Bottom of the lowest band, from local energies, in a hexagonal lattice with plane group p3

A particle in the infinite continuum has H = −∇² + V, where

V = 0.5 C₁ + 0.6 C₂ + 0.4 C₃
C₁ = cos x + cos y + cos(x − y)
C₂ = sin x − sin y − sin(x − y)
C₃ = sin(2x − y) − sin(x − 2y) − sin(x + y)

The coordinates are the phases bᵢ·r of the cell's reciprocal basis, so ∇² = ∂x² + ∂x∂y + ∂y², with energies in units of ħ²b₁²/2m. Reciprocal vectors G = (h, j) have integer entries, and |G|² = h² + hj + j². Bound the least energy E₀, which is measured from V's mean.

Bounds are rounded outwards (lower ones down, upper ones up). Percentages come from the printed numbers.

Term by term V ≥ −(0.5×3 + 0.6×3 + 0.4×3) = −4.5, and subdividing the cell proves V ≥ v = −2.31. To improve on E₀ ≥ −2.31, write H = (∇ + ∇S)†·(∇ + ∇S) + ε, with S real and periodic. Here ε = V + ∇²S − |∇S|² is the local energy of exp(−S). The first term is nonnegative and annihilates exp(−S), so min ε ≤ E₀ ≤ max ε (Barta).

Build S from C₁, C₂ and C₃. Each symmetrized wave C below has −∇²C = tC, so its coefficient in ∇Cᵢ·∇Cⱼ is that in CᵢCⱼ times (tᵢ + tⱼ − t)/2.

wave | t | size at most
C₁ | 1 | 3
C₂ | 1 | 3
C₃ | 3 | 3
C₄ = cos(2x − y) + cos(x − 2y) + cos(x + y) | 3 | 3
C₅ = cos 2x + cos 2y + cos(2x − 2y) | 4 | 3
C₆ = sin 2x − sin 2y − sin(2x − 2y) | 4 | 3
C₇ = cos(3x − y) + cos(2x − 3y) + cos(x + 2y) | 7 | 3
C₈ = sin(3x − y) − sin(2x − 3y) − sin(x + 2y) | 7 | 3
C₉ = cos(3x − 2y) + cos(2x + y) + cos(x − 3y) | 7 | 3
C₁₀ = sin(3x − 2y) − sin(2x + y) − sin(x − 3y) | 7 | 3
C₁₁ = cos 3x + cos 3y + cos(3x − 3y) | 9 | 3
C₁₂ = cos(4x − 2y) + cos(2x − 4y) + cos(2x + 2y) | 12 | 3

C₁² = 3/2 + C₁ + C₄ + (1/2) C₅, so |∇C₁|² = 3/2 + (1/2) C₁ − (1/2) C₄ − (1/2) C₅
C₁C₂ = −C₂ + (1/2) C₆, so ∇C₁·∇C₂ = −(1/2) C₂ − (1/2) C₆
C₁C₃ = (1/2) C₈ + (1/2) C₁₀, so ∇C₁·∇C₃ = −(3/4) C₈ − (3/4) C₁₀
C₂² = 3/2 − C₁ + C₄ − (1/2) C₅, so |∇C₂|² = 3/2 − (1/2) C₁ − (1/2) C₄ + (1/2) C₅
C₂C₃ = −(1/2) C₇ + (1/2) C₉, so ∇C₂·∇C₃ = (3/4) C₇ − (3/4) C₉
C₃² = 3/2 − C₄ + C₁₁ − (1/2) C₁₂, so |∇C₃|² = 9/2 − (3/2) C₄ − (3/2) C₁₁ + (3/2) C₁₂

For S = s₁C₁ + s₂C₂ + s₃C₃, ε has mean −1.5 s₁² − 1.5 s₂² − 4.5 s₃², and its terms include C₁ times 0.5 − s₁ − 0.5 s₁² + 0.5 s₂², C₂ times 0.6 − s₂ + s₁s₂ and C₃ times 0.4 − 3 s₃.

The coefficients 0.5, 0.6 and 2/15 would make ∇²S cancel V. Tuned for a term-by-term estimate, S = 0.25 C₁ + 0.055 C₂ + 0.13 C₃ gives
ε = −0.1743375 + 0.2202625 C₁ + 0.55875 C₂ + 0.01 C₃ + 0.0581125 C₄ + 0.0297375 C₅ + 0.01375 C₆ − 0.010725 C₇ + 0.04875 C₈ + 0.010725 C₉ + 0.04875 C₁₀ + 0.02535 C₁₁ − 0.02535 C₁₂.
The waves add up to at most 3.1808 in size, so E₀ ≥ −3.356, which is no better than v.

Tuned for the true minimum, S = 0.25 C₁ + 0.37 C₂ + 0.072 C₃ gives
ε = −0.322428 + 0.2872 C₁ + 0.3225 C₂ + 0.184 C₃ + 0.107476 C₄ − 0.0372 C₅ + 0.0925 C₆ − 0.03996 C₇ + 0.027 C₈ + 0.03996 C₉ + 0.027 C₁₀ + 0.007776 C₁₁ − 0.007776 C₁₂.
At (π, π/2), ε ≈ −1.110, and subdivision proves −1.125 ≤ ε ≤ 0.76 everywhere.

Since min ε is concave in S, it can be maximized numerically, and then proved by subdivision. The listed waves join S in order of their terms' sizes in the last ε above. The shortfall is measured from the upper end of −0.96283 ≤ E₀ ≤ −0.96282, which Ritz's method and a Schur complement give in 457 fully symmetric functions (the ground state is positive, so it has that symmetry).

waves in S | rounded coefficients of C₁, C₂, C₃ | E₀ ≥ | relative shortfall | time
C₁, C₂ and C₃ | 0.25, 0.36, 0.071 | −1.124 | 17% | 22 ms
+ C₄, C₆ | 0.31, 0.45, 0.075 | −1.049 | 9.0% | 32 ms
+ C₅, C₇, C₉ | 0.36, 0.48, 0.089 | −1.014 | 5.3% | 56 ms
+ C₈, C₁₀, C₁₁, C₁₂ | 0.37, 0.54, 0.095 | −0.991 | 2.9% | 82 ms
+ 12 more from the previous row's ε | 0.38, 0.57, 0.10 | −0.977 | 1.5% | 0.4 s
+ 24 more from the previous row's ε | 0.38, 0.59, 0.11 | −0.9686 | 0.60% | 2.6 s

The dual of the first row minimizes the energy over densities subject only to the uncertainty relation ⟨−∇²⟩ ≥ (1/4) ⟨C₁⟩²/⟨3/2 + (1/2) C₁ − (1/2) C₄ − (1/2) C₅⟩ and those for other mixtures of C₁, C₂ and C₃. These means are uncertified:

mean of | relaxed density | ground state
C₁ | −0.98 | −0.97
C₂ | −1.7 | −1.7
C₃ | −0.16 | −0.14
−∇² | 0.44 | 0.57

Second-order perturbation theory gives −0.5²×(3/2)/1 − 0.6²×(3/2)/1 − 0.4²×(3/2)/3 ≈ −0.9950, which is provably too low, by about 3.3% of |E₀|.